Anticommutation bounds for the Ising–Dzyaloshinskii–Moriya model on an elongated triangular pyramid

With Pauli matrices X, Y, Z on 7 sites, H is the sum of
−3ZᵢZⱼ + XᵢYⱼ − YᵢXⱼ on i–j = 1–2, 1–3, 1–4, 1–7, 2–3, 2–5, 2–7, 3–6, 3–7, 4–5, 4–6, 5–6
Bound its lowest eigenvalue E₀.

Bounds, including those on the stars' eigenvalues, are rounded outwards (lower ones down, upper ones up). Percentages come from the printed bounds.

The 36 terms alone give E₀ ≥ −12×3 − 24×1 = −60. If strings P anticommute in pairs, (Σ cP)² = Σ c². Split H into such groups, and add up their minima:
  −3Z₁Z₂ + X₂Y₅ − Y₂X₇ ≥ −√11
  X₁Y₂ − 3Z₁Z₄ − Y₁X₇ ≥ −√11
  −Y₁X₂ + X₁Y₄ − 3Z₁Z₇ ≥ −√11
  −3Z₁Z₃ + X₁Y₇ − Y₃X₇ ≥ −√11
  X₁Y₃ − Y₂X₃ − 3Z₃Z₆ ≥ −√11
  −Y₁X₃ − Y₃X₆ − 3Z₃Z₇ ≥ −√11
  −Y₁X₄ − 3Z₄Z₅ − Y₄X₆ ≥ −√11
  −3Z₂Z₃ − Y₂X₅ + X₂Y₇ ≥ −√11
  X₂Y₃ − 3Z₂Z₇ + X₃Y₇ ≥ −√11
  −3Z₂Z₅ + X₄Y₅ + X₅Y₆ ≥ −√11
  X₃Y₆ − 3Z₄Z₆ − Y₅X₆ ≥ −√11
  −Y₄X₅ + X₄Y₆ − 3Z₅Z₆ ≥ −√11
So E₀ ≥ −12×√11 ≥ −39.800.

Or split H into stars, each with half of each of one site's bonds. Their lowest eigenvalues are at least −6.001 for {1,2,3} and −4.501 for {4,5,6,7}, so E₀ ≥ −36.007.

From above, take a stabilizer state with Z₁Z₂ = Z₁Z₃ = Z₁Z₄ = Z₁Z₇ = Z₂Z₅ = Z₃Z₆ = +1. Then Z₂Z₃ = Z₁Z₂·Z₁Z₃ = +1, Z₂Z₇ = Z₁Z₂·Z₁Z₇ = +1, Z₃Z₇ = Z₁Z₃·Z₁Z₇ = +1, Z₄Z₅ = Z₁Z₂·Z₁Z₄·Z₂Z₅ = +1, Z₄Z₆ = Z₁Z₃·Z₁Z₄·Z₃Z₆ = +1 and Z₅Z₆ = Z₁Z₂·Z₁Z₃·Z₂Z₅·Z₃Z₆ = +1. The other 24 terms average 0, as each anticommutes with one of these (X₁Y₂ with Z₁Z₃, Y₁X₂ with Z₁Z₃, X₁Y₃ with Z₁Z₂, Y₁X₃ with Z₁Z₂, X₁Y₄ with Z₁Z₂, Y₁X₄ with Z₁Z₂, X₁Y₇ with Z₁Z₂, Y₁X₇ with Z₁Z₂, …). So E₀ ≤ −12×3 = −36.

Diagonalization certifies −36.00001 ≤ E₀ ≤ −35.99999. Relative to that upper bound, the groups are 11% off, the stars 0.019% and the stabilizer state <0.001%. A moment bound minimizes ⟨H⟩ requiring only ⟨O†O⟩ ≥ 0, for O in the span of 1 and:
  the 21 single Paulis (105 moments after symmetry): E₀ ≥ −56.772, 58% off
  the 36 terms, knowing only which anticommute (Lovász): E₀ ≥ −39.112, 8.6% off
  the terms, with their true products (388 moments): E₀ ≥ −36.0001, <0.001% off
  + all strings on a site or bond (1376 moments, 0.7 s): E₀ ≥ −36.0001, <0.001% off
  + products of touching terms (2710 moments, 7 s): E₀ ≥ −36.0001, <0.001% off
  + products of any two terms (4033 moments, 78 s): E₀ ≥ −36.0001, <0.001% off

Uncertified means of each type of term:
term | Lovász | last relaxation | a ground state
ZZ | 0.921 | 1.000 | 1.000
XY | −0.249 | 0.000 | 0.000
YX | 0.249 | 0.000 | 0.000